Is the CCSD density matrix that of any state? The acetaldehyde enolate ion (H₂CCHO⁻) with its H1–C1–C2–O dihedral at 80°, (6e, 6o)

The model geometry is planar Cs, with these bond lengths in Å: C1–C2 1.39; C2–O 1.25; C1–H1 1.09; C1–H2 1.09; C2–H3 1.14. Angles: O–C2–C1 131°, H1–C1–C2 121°, H2–C1–C2 121°, H3–C2–C1 111°. Dihedral: H1–C1–C2–O 0°. From there the two halves turn rigidly about C1–C2, until the dihedral H1–C1–C2–O is 80°. H is the Coulomb Hamiltonian of 6 electrons in the 6 natural orbitals of a singlet CASSCF/cc-pVDZ solution, with 9 inner orbitals kept full. This finite model is defined by its integrals in double precision, and its lower bounds say nothing about the continuum.

Orbitals (main atomic weights):
1: σ(C1–C2); C2 2p 35%, C1 2p 27%, C1 2s 19%
2: σ(C1–H1); C1 2p 52%, H1 1s 34%
3: on C1; C1 2p 75%, H1 1s 12%
4: σ*(C1–H1); H1 1s 25%, C1 2p 14%, C1 2s 12%, non-valence 35%
5: σ*(C1–H1); H1 1s 21%, C1 2p 17%, C2 2p 14%, non-valence 34%
6: σ*(C1–C2); C1 2p 32%, C2 2s 24%, C2 2p 19%

The determinant Φ with occupations |222000⟩ lies at −152.2227 hartree. E is H's lowest singlet eigenvalue, in millihartree (mEh) from there, and −E will be called the correlation energy. Which positivity conditions do the CCSD moments break, and does that take the CCSD energy below E?

Energy bounds are rounded outwards (lower ones down, upper ones up), and the Hartree–Fock, MP2, CCSD and CCSD(T) energies towards E. The bounds' gaps, and the percentages that follow, come from the printed numbers.

⟨H⟩ is linear in the one- and two-electron density matrices (the moments), so its minimum under conditions that every state obeys is a lower bound, here certified in interval arithmetic. The minimizing moments are called the optimum. With annihilators a, occupations n = a†a and their total N, ⟨B†B⟩ ≥ 0 for any linear combination B of monomials aa (D), a†a† (Q) or a†a (G). For aaa (T1) or a†aa (T2), the three-electron terms cancel in ⟨B†B + BB†⟩ ≥ 0. The moments are spin-invariant, and obey the sum rules ⟨X(N − 6)⟩ = ⟨XS_z⟩ = 0 for X = 1 or a†a.

Full CI (175 singlet functions) gives a state Ψ with the leading weights |222000⟩ 0.973, |220200⟩ 0.0054, |211110⟩ 0.0047, |202020⟩ 0.0036, |022002⟩ 0.0031, |121101⟩ 0.0021. Ψ proves E ≤ −54.344 and is numerically exact, so a lower bound's gap to that is its own slack. MP2, CCSD (iterated from the CISD amplitudes) and CCSD(T) are floating-point values for the same H, on the restricted Hartree–Fock solution that Φ relaxes to. Its HOMO–LUMO gap is 0.90 hartree. In mEh from Φ, it lies at −0.059, MP2 at −43.966, CCSD at −54.140 and CCSD(T) at −54.237.

The CCSD moments are symmetrized matrix elements between its left (Λ) and right states. They obey the sum rules and give its energy, but since the two states differ, squares need not be positive. Like the optima, they are uncertified. In this selection, n with no arrow counts both spins, and S is an orbital's spin.
rounded mean of | Ψ | CCSD | DQG+T1+T2 | DQG
n₁ | 1.986 | 1.987 | 1.986 | 1.985
n₂ | 1.981 | 1.981 | 1.981 | 1.979
n₃ | 1.978 | 1.978 | 1.977 | 1.975
n₄ | 0.022 | 0.022 | 0.022 | 0.024
n₅ | 0.019 | 0.019 | 0.019 | 0.021
n₆ | 0.014 | 0.014 | 0.014 | 0.015
a†₄↑a†₄↓a₃↓a₃↑ | −0.074 | −0.073 | −0.074 | −0.079
a†₅↑a†₅↓a₂↓a₂↑ | −0.061 | −0.060 | −0.061 | −0.065
a†₆↑a†₆↓a₁↓a₁↑ | −0.056 | −0.056 | −0.056 | −0.061
S₃·S₄ | −0.004 | −0.004 | −0.004 | −0.004

An eigenvalue is the least value of a condition's mean square over B with coefficients of norm 1. For the CCSD moments:
condition | eigenvalue | its operator B
D | −0.00003 | 0.65 a₅↓a₄↑ − 0.65 a₅↑a₄↓ − 0.29 a₅↓a₅↑ − 0.25 a₄↓a₄↑ + …
Q | −0.00003 | 0.65 a†₂↑a†₃↓ − 0.65 a†₂↓a†₃↑ + 0.28 a†₂↑a†₂↓ − 0.18 a†₃↑a†₃↓ + 0.10 a†₁↑a†₃↓ + …
G | −0.00003 | 0.70 a†₃↑a₅↓ + 0.65 a†₂↑a₄↓ − 0.19 a†₂↑a₆↓ − 0.15 a†₃↑a₄↓ − 0.13 a†₃↑a₆↓ + …
T1 | above −10⁻⁵ | –
T2 | above −10⁻⁵ | –

CCSD violates D, for example on orbitals 1 [σ(C1–C2)], 2 [σ(C1–H1)], 3 [on C1], 4 [σ*(C1–H1)] and 6 [σ*(C1–C2)]. Take B₁ = a₃↑a₁↑, B₂ = a₃↑a₂↑ and B₃ = a₆↑a₄↑.
rounded mean of | Ψ | CCSD
B₁†B₁ = n₁↑n₃↑ | 0.982506 | 0.982596
B₂†B₂ = n₂↑n₃↑ | 0.979875 | 0.979964
B₃†B₃ = n₄↑n₆↑ | 0.000496 | 0.000384
B₁†B₂ = n₃↑a†₁↑a₂↑ | −0.000143 | −0.000164
B₁†B₃ = a†₁↑a†₃↑a₆↑a₄↑ | 0.017829 | 0.017636
B₂†B₃ = a†₂↑a†₃↑a₆↑a₄↑ | −0.008661 | −0.008537
For B = 2B₁ − B₂ − 104B₃, the last column gives ⟨B†B⟩ = 4×0.982596 + 0.979964 + 10816×0.000384 + 4×0.000164 − 416×0.017636 − 208×0.008537 = −0.047924, against 1.056855 in Ψ.

CCSD violates Q, for example on orbitals 1 [σ(C1–C2)], 2 [σ(C1–H1)], 4, 5 [σ*(C1–H1)] and 6 [σ*(C1–C2)]. Take B₁ = a†₅↑a†₆↑, B₂ = a†₄↑a†₅↑ and B₃ = a†₁↑a†₂↑.
rounded mean of | Ψ | CCSD
B₁†B₁ = (1−n₅↑)(1−n₆↑) = 1 − n₅↑ − n₆↑ + n₅↑n₆↑ | 0.984028 | 0.984139
B₂†B₂ = (1−n₄↑)(1−n₅↑) = 1 − n₄↑ − n₅↑ + n₄↑n₅↑ | 0.979916 | 0.979991
B₃†B₃ = (1−n₁↑)(1−n₂↑) = 1 − n₁↑ − n₂↑ + n₁↑n₂↑ | 0.000399 | 0.000303
B₁†B₂ = (1 − n₅↑)a†₄↑a₆↑ | 0.000107 | 0.000119
B₁†B₃ = a₆↑a₅↑a†₁↑a†₂↑ = a†₁↑a†₂↑a₆↑a₅↑ | 0.017484 | 0.017290
B₂†B₃ = a₅↑a₄↑a†₁↑a†₂↑ = a†₁↑a†₂↑a₅↑a₄↑ | −0.002288 | −0.002294
For B = 5B₁ − B₂ − 272B₃, the last column gives ⟨B†B⟩ = 25×0.984139 + 0.979991 + 73984×0.000303 − 10×0.000119 − 2720×0.017290 − 544×0.002294 = −0.277308, against 6.298010 in Ψ.

The lower bounds L are:
conditions | L | gap over −E | seconds
DQ | −249.784 | 360% | 0.1
DQG | −57.131 | 5.1% | 0.2
DQG+T1 | −55.065 | 1.3% | 0.3
DQG+T1+T2 | −54.456 | 0.21% | 1.8
Each comes with an identity ⟨H⟩ − L = a sum of squares, which holds for any moments that obey the sum rules. Split by condition, the certificates found give, in mEh:
certificate | moments | D | Q | G | T1 | T2 | rounding | ⟨H⟩ − L
DQ | Ψ | 100.842 | 94.596 | – | – | – | 0.002 | 195.440
DQ | CCSD | 100.992 | 94.652 | – | – | – | 0.000 | 195.644
DQG | Ψ | 0.164 | 0.375 | 2.248 | – | – | 0.000 | 2.787
DQG | CCSD | 0.165 | 0.350 | 2.476 | – | – | 0.000 | 2.991
DQG+T1 | Ψ | 0.019 | 0.029 | 0.419 | 0.252 | – | 0.002 | 0.721
DQG+T1 | CCSD | 0.000 | −0.004 | 0.682 | 0.246 | – | 0.001 | 0.925
DQG+T1+T2 | Ψ | 0.001 | 0.001 | 0.058 | 0.001 | 0.051 | 0.000 | 0.112
DQG+T1+T2 | CCSD | 0.000 | 0.000 | 0.185 | 0.001 | 0.131 | −0.001 | 0.316

CCSD is at least 0.204 mEh above E (about 0.38% of −E), although no state has its moments. CCSD(T) is at least 0.107 mEh above E (about 0.20% of −E). MP2 is at least 10.378 mEh above E (about 19% of −E).